A sum of squares for the Ising model in a tilted field on an infinite chain with third-neighbour bonds

Each site has a spin ½ with Pauli matrices X, Y, Z, and a string is a product of these. H is the sum of h over all shifts of the site numbers. Enclose the ground-state energy per site, e₀, for
  (a) h = −Z₁Z₂ − 2Z₁Z₄ − 5X₁ − Z₁
  (b) h = 3Z₁Z₂ + 2Z₁Z₄ − 2X₁ − Z₁
  (c) h = −2Z₁Z₂ − 2Z₁Z₄ − 2X₁ − Z₁

Bounds are rounded outwards (lower ones down, upper ones up). Unless stated otherwise, percentages come from the rounded numbers as printed.

(a) Giving each term its own lowest eigenvalue, e₀ ≥ −9. The aim is to write the energy as a constant plus squares A†A, whose means cannot be negative. H is unchanged by shifts. Average the ground state over them, and write ≃ between operators that then have equal means. In A†A, two strings with real coefficients leave a cross term only if they commute, and a relative factor i reverses that. Take
  A₁ = 6 − Z₁Z₂ − 2Z₁Z₄ − 5X₁ − 2Z₁
    A₁² = 70 − 12Z₁Z₂ − 24Z₁Z₄ − 60X₁ − 24Z₁ + 4Z₂Z₄ + 4Z₂ + 8Z₄ ≃ 70 − 12Z₁Z₂ − 24Z₁Z₄ − 60X₁ − 12Z₁ + 4Z₁Z₃
Let W = A₁², and compare it with the energy term by term:
operator | coefficient in W | in 12h
Z₁Z₂ | −12 | −12
Z₁Z₄ | −24 | −24
X₁ | −60 | −60
Z₁ | −12 | −12
Z₁Z₃ | 4 | 0
1 | 70 | 0
So 12h ≃ W − 70 − 4Z₁Z₃. As ⟨W⟩ ≥ 0 and no string's mean exceeds 1 in size, e₀ ≥ (−70 − 4)/12 = −37/6 ≥ −6.1667.

For an upper bound, take the state (unnormalized, with Z = 1 on ↑), repeated every two sites:
  5|↑↑⟩ + 2|↑↓⟩ + 2|↓↑⟩ + |↓↓⟩ on sites 1 and 4, with ⟨X₁⟩ = ⟨Z₁⟩ = ⟨X₄⟩ = ⟨Z₄⟩ = 12/17, ⟨Z₁Z₄⟩ = 9/17
A term's mean is the product of its parts' means in the blocks. The terms of h and of its shift by 1 give e₀ ≤ [−(12/17)·(12/17) − 2·(9/17) − 5·(12/17) − 12/17 − (12/17)·(12/17) − 2·(12/17)·(12/17) − 5·(12/17) − 12/17]/2 = −1665/289 ≤ −5.7612.

Hence −6.1667 ≤ e₀ ≤ −5.7612, a gap of 7.0% of the trial energy's depth below the spectrum's mean (at 0). A ring of 12 sites gives −5.796 (uncertified).

(b) Term by term, e₀ ≥ −8. Average as before. Take
  A₁ = 5 + 6Z₂Z₃ − X₃ − Z₃ − 2iY₂Z₃ + Z₁Z₃
    A₁†A₁ = 68 + 60Z₂Z₃ − 10X₃ − 10Z₃ + 10Z₁Z₃ − 12Z₂ − 24X₂ + 12Z₁Z₂ + 4Y₂Y₃ − 2Z₁ ≃ 68 + 72Z₁Z₂ − 34X₁ − 24Z₁ + 10Z₁Z₃ + 4Y₁Y₂
  A₂ = 7 + 6Z₁Z₄ − 2X₁ + 2iZ₁Y₂ − iY₂Z₃
    A₂†A₂ = 94 + 84Z₁Z₄ − 28X₁ − 8Y₁Y₂ − 4Z₁Z₃
Let W = 2A₁†A₁ + A₂†A₂:
operator | in W | in 48h
Z₁Z₂ | 2·72 = 144 | 144
Z₁Z₄ | 84 | 96
X₁ | 2·(−34) − 28 = −96 | −96
Z₁ | 2·(−24) = −48 | −48
Z₁Z₃ | 2·10 − 4 = 16 | 0
Y₁Y₂ | 2·4 − 8 = 0 | 0
1 | 2·68 + 94 = 230 | 0
So 48h ≃ W − 230 + 12Z₁Z₄ − 16Z₁Z₃. Thus e₀ ≥ (−230 − 12 − 16)/48 = −43/8 = −5.375.

For an upper bound, start from the uniform mixture with Z₁Z₂ = Z₂Z₃ = −1, repeated every two sites. With c = cos θ and s = sin θ, U = exp(iθG/2) has U†PU = cP + i·sPG if P anticommutes with G. Apply U, with all its repeats, in turn for
  G = Z₁Y₂, c₁ = 40/41, s₁ = 9/41
  G = Z₂Y₃, c₂ = 40/41, s₂ = 9/41
Only products of the fixed strings have nonzero means in the starting state, so ⟨Z₁Z₂⟩ = ⟨Z₁Z₄⟩ = ⟨Z₂Z₃⟩ = ⟨Z₂Z₅⟩ = −c₁c₂ = −1600/1681, ⟨X₁⟩ = c₁s₂ = 360/1681, ⟨Z₁⟩ = ⟨Z₂⟩ = 0, ⟨X₂⟩ = s₁c₂ = 360/1681. The terms of h and of its shift by 1 give e₀ ≤ [3·(−1600/1681) + 2·(−1600/1681) − 2·(360/1681) + 3·(−1600/1681) + 2·(−1600/1681) − 2·(360/1681)]/2 = −8720/1681 ≤ −5.1873.

Hence −5.375 ≤ e₀ ≤ −5.1873, a gap of 3.6% of the trial energy's depth below the spectrum's mean (at 0). A ring of 12 sites gives −5.203. Of the unrounded lower bound's slack in that ring, in shares rounded to add up, the squares in turn hold 39%, 47%, and the leftover terms 14%.

(c) Term by term, e₀ ≥ −7. Average as before. Take
  A₁ = 9 − 10Z₁Z₄ + 3iY₄ + 3iY₁Z₄
    A₁†A₁ = 199 − 180Z₁Z₄ − 60Z₁X₄ − 60X₁
  A₂ = 2 + 3Z₃ − 5Z₄ + 2iY₄ − iZ₁Y₄
    A₂†A₂ = 43 + 12Z₃ − 20Z₄ − 30Z₃Z₄ − 20X₄ + 10Z₁X₄ − 4Z₁ ≃ 43 − 12Z₁ − 30Z₁Z₂ − 20X₁ + 10Z₁X₄
Let W = A₁†A₁ + 6A₂†A₂:
operator | in W | in 90h
Z₁Z₂ | 6·(−30) = −180 | −180
Z₁Z₄ | −180 | −180
X₁ | −60 + 6·(−20) = −180 | −180
Z₁ | 6·(−12) = −72 | −90
Z₁X₄ | −60 + 6·10 = 0 | 0
1 | 199 + 6·43 = 457 | 0
So 90h ≃ W − 457 − 18Z₁. Thus e₀ ≥ (−457 − 18)/90 = −95/18 ≥ −5.2778.

For an upper bound, take these blocks side by side, repeated every two sites:
  7|↑⟩ + |↓⟩ on site 1, with ⟨X₁⟩ = 7/25, ⟨Z₁⟩ = 24/25
  7|↑⟩ + |↓⟩ on site 2, with ⟨X₂⟩ = 7/25, ⟨Z₂⟩ = 24/25
The terms of h and of its shift by 1 give e₀ ≤ [−2·(24/25)·(24/25) − 2·(24/25)·(24/25) − 2·(7/25) − 24/25 − 2·(24/25)·(24/25) − 2·(24/25)·(24/25) − 2·(7/25) − 24/25]/2 = −5.2064.

Hence −5.2778 ≤ e₀ ≤ −5.2064, a gap of 1.4% of the trial energy's depth below the spectrum's mean (at 0). A ring of 12 sites gives −5.223. The squares hold 32%, 59%, and the leftover terms 9%.